Density-matrix bounds for H₂NO and As at infinite separation

A is the aminoxyl radical (H₂NO). The model geometry is Cs, with these bond lengths in Å: N–O 1.26; each N–H 1.02. Angles: H1–N–H2 118°, H1–N–O 120°. H_A is its Coulomb Hamiltonian in the natural orbitals of a ²A′ CASSCF(5,5)/cc-pVDZ solution (Cs labels), with 6 inner orbitals (5 a′, 1 a″) kept full. It is counted from the determinant with occupations |22100⟩, at −130.3972 hartree.
1 (a′): σ(N–H); H 1s 35%, N 2s 34%, N 2p 28%
2 (a″): σ(N–H); N 2p 58%, H 1s 40%
3 (a′): π*(N–O); O 2p 72%, N 2p 27%
4 (a′): σ*(N–H); H 1s 57%, N 2s 24%
5 (a″): σ*(N–H); H 1s 57%, N 2p 35%

B is the quartet As atom. H_B is its Coulomb Hamiltonian in the natural orbitals of a ⁴Au CASSCF(5,4)/cc-pVDZ solution (D2h labels), with 14 inner orbitals (5 ag, 1 b₁g, 1 b₂g, 1 b₃g, 2 b₁u, 2 b₂u, 2 b₃u) kept full. It is counted from the determinant with occupations |2111⟩, at −2234.1661 hartree.
6 (ag): 4s
7 (b₁u), 8 (b₂u), 9 (b₃u): 4p

E is the lowest energy, in millihartree (mEh), of H = H_A + H_B with 10 electrons, in any spin and shared in any way between these fixed orbitals. This finite model is defined by its integrals in double precision, and its lower bounds say nothing about the continuum. Does a lower bound for the whole equal the sum of those for the parts?

Energy bounds are rounded outwards (lower ones down, upper ones up). The gaps and percentages that follow come from the printed numbers.

⟨H⟩ is linear in the one- and two-electron density matrices (the moments), so its minimum under conditions that every state obeys is a lower bound, here certified in interval arithmetic. The minimizing moments are called the optimum. With annihilators a, occupations n = a†a and their total N, ⟨Y†Y⟩ ≥ 0 for any linear combination Y of monomials aa (D), a†a† (Q) or a†a (G). For aaa (T1) or a†aa (T2), the three-electron terms cancel in ⟨Y†Y + YY†⟩ ≥ 0. T2′ is ⟨Y†Y + CC†⟩ ≥ 0, where C is of type a†aa and Y adds single annihilators to it.

With 5 electrons, A's lowest doublet has the leading weights |22100⟩ 0.981, |11111⟩ 0.0079, |20102⟩ 0.0047, |02120⟩ 0.0033. H conserves N_A, the number of electrons on A, so each part can be bounded alone at each charge, by DQG from below and full CI from above.
N_A | charges | spins of the trial states | E_A in | E_B in | sum in
3 | H₂NO²⁺ + As²⁻ | 1/2, 1/2 | [1402.8, 1405.5] | [465.9, 466.0] | [1868.7, 1871.5]
4 | H₂NO⁺ + As⁻ | 0, 1 | [372.6, 374.0] | [70.5, 70.6] | [443.1, 444.6]
5 | H₂NO + As | 1/2, 3/2 | [−43.544, −41.097] | [−0.001, 0.001] | [−43.545, −41.096]
6 | H₂NO⁻ + As⁺ | 0, 1 | [139.8, 140.7] | [355.8, 359.2] | [495.6, 499.9]
7 | H₂NO²⁻ + As²⁺ | 1/2, 1/2 | [1150.3, 1154.0] | [1041.2, 1044.6] | [2191.5, 2198.6]
By the same method, the other splits lie above 4191. So −43.545 ≤ E ≤ −41.096, and this model's lowest split is H₂NO + As. T1 and T2′ on each part raise the lower bound to −41.139. The trial energy of H₂NO⁺ + As⁻ is 485.696 mEh higher. This transfer energy is not the real species', since the orbitals were optimized for H₂NO + As, and favour those charges. The correlation energy, −E, is thus 41.096 mEh.

Now bound all 9 orbitals together, with spin-averaged moments and only ⟨X(N − 10)⟩ = 0 for X = 1 or a†a. The integer cuts are ⟨(N_A − j)(N_A − j − 1)⟩ ≥ 0 for whole j, which hold since no integer lies between j and j + 1. Gaps are to the numerically exact trial energy, −41.096. The last four columns are rounded, uncertified moments of each optimum.
conditions | E ≥ | gap over correlation energy | seconds | ⟨N_A⟩ | its variance | ⟨H_A⟩ | ⟨H_B⟩
DQ | −2628 | 6295% | 0.07 | 6.000 | −12.000 | −1296.5 | −1331.2
DQ, and variance ≥ 0 | −229.8 | 459% | 0.07 | 5.000 | 0.000 | −229.8 | 0.0
DQG | −43.56 | 6.0% | 0.2 | 5.000 | 0.000 | −43.6 | 0.0
DQG+T1 | −41.514 | 1.0% | 0.3 | 5.000 | 0.000 | −41.5 | 0.0
DQG, plus T1 and T2′ on each part | −41.162 | 0.16% | 0.5 | 5.000 | 0.000 | −41.2 | 0.0
DQG+T1+T2′ | −41.139 | 0.10% | 1.5 | 5.000 | 0.000 | −41.1 | 0.0
DQG and integer cuts | −43.56 | 6.0% | 0.3 | 5.000 | 0.000 | −43.6 | 0.0
DQG+T1+T2′ and integer cuts | −41.138 | 0.10% | 1.5 | 5.000 | 0.000 | −41.1 | 0.0

DQ allows a negative variance, which G forbids with Y = N_A − 6.000. Variance ≥ 0 alone brings 93% of G's gain. DQG on the whole agrees with DQG on the parts to about the last printed digit. Its occupations are 1.98, 1.98, 1.00, 0.02, 0.02, 2.00, 1.00, 1.00, 1.00, against 1.98, 1.98, 1.00, 0.02, 0.02, 2.00, 1.00, 1.00, 1.00 in Ψ, the product of the two trial states, each averaged over its spin.

The DQG optimum violates T1 within one part, for example on orbitals 2 [A: σ(N–H)], 4 [A: σ*(N–H)] and 5 [A: σ*(N–H)]. Take Y₁ = a₅↑a₄↓a₂↑ and Y₂ = a₅↑a₄↑a₂↓ (braces are anticommutators).
rounded mean of | Ψ | DQG
{Y₁†, Y₁} = n₂↑n₄↓n₅↑ + (1−n₂↑)(1−n₄↓)(1−n₅↑) = 1 − n₂↑ − n₄↓ − n₅↑ + n₂↑n₄↓ + n₂↑n₅↑ + n₄↓n₅↑ | 0.0021 | 0.0004
{Y₂†, Y₂} = n₂↓n₄↑n₅↑ + (1−n₂↓)(1−n₄↑)(1−n₅↑) | 0.0007 | 0.0001
{Y₁†, Y₂} = [n₅↑ + (1−n₅↑)]a†₂↑a†₄↓a₄↑a₂↓ = a†₂↑a†₄↓a₄↑a₂↓ | 0.0012 | 0.0013
In the last column the cross term's size exceeds the Cauchy–Schwarz limit √(0.0004×0.0001) = 0.0002. For Y = Y₁ − Y₂, ⟨Y†Y + YY†⟩ = 0.0004 + 0.0001 − 2×0.0013 = −0.0021, against 0.0004 in Ψ. Adding this 2×2 block gives E ≥ −43.45, closing 4.5% of the gap.

The DQG optimum violates T2 within one part, for example on orbitals 1 [A: σ(N–H)], 3 [A: π*(N–O)] and 4 [A: σ*(N–H)]. Take Y₁ = a†₃↓a₄↑a₃↑ and Y₂ = a†₄↓a₄↑a₁↑.
rounded mean of | Ψ | DQG
{Y₁†, Y₁} = n₃↑(1−n₃↓)n₄↑ + (1−n₃↑)n₃↓(1−n₄↑) = n₃↓ − n₃↑n₃↓ + n₃↑n₄↑ − n₃↓n₄↑ | 0.4998 | 0.4992
{Y₂†, Y₂} = n₁↑n₄↑(1−n₄↓) + (1−n₁↑)(1−n₄↑)n₄↓ | 0.0023 | 0.0007
{Y₁†, Y₂} = −[n₄↑ + (1−n₄↑)]a†₃↑a†₄↓a₃↓a₁↑ = −a†₃↑a†₄↓a₃↓a₁↑ | 0.0075 | 0.0335
In the last column the cross term's size exceeds the Cauchy–Schwarz limit √(0.4992×0.0007) = 0.0187. For Y = Y₁ − 10Y₂, ⟨Y†Y + YY†⟩ = 0.4992 + 100×0.0007 − 20×0.0335 = −0.1008, against 0.5798 in Ψ. Adding this 2×2 block gives E ≥ −43.46, closing 4.1% of the gap. Some tries that closed less are left out.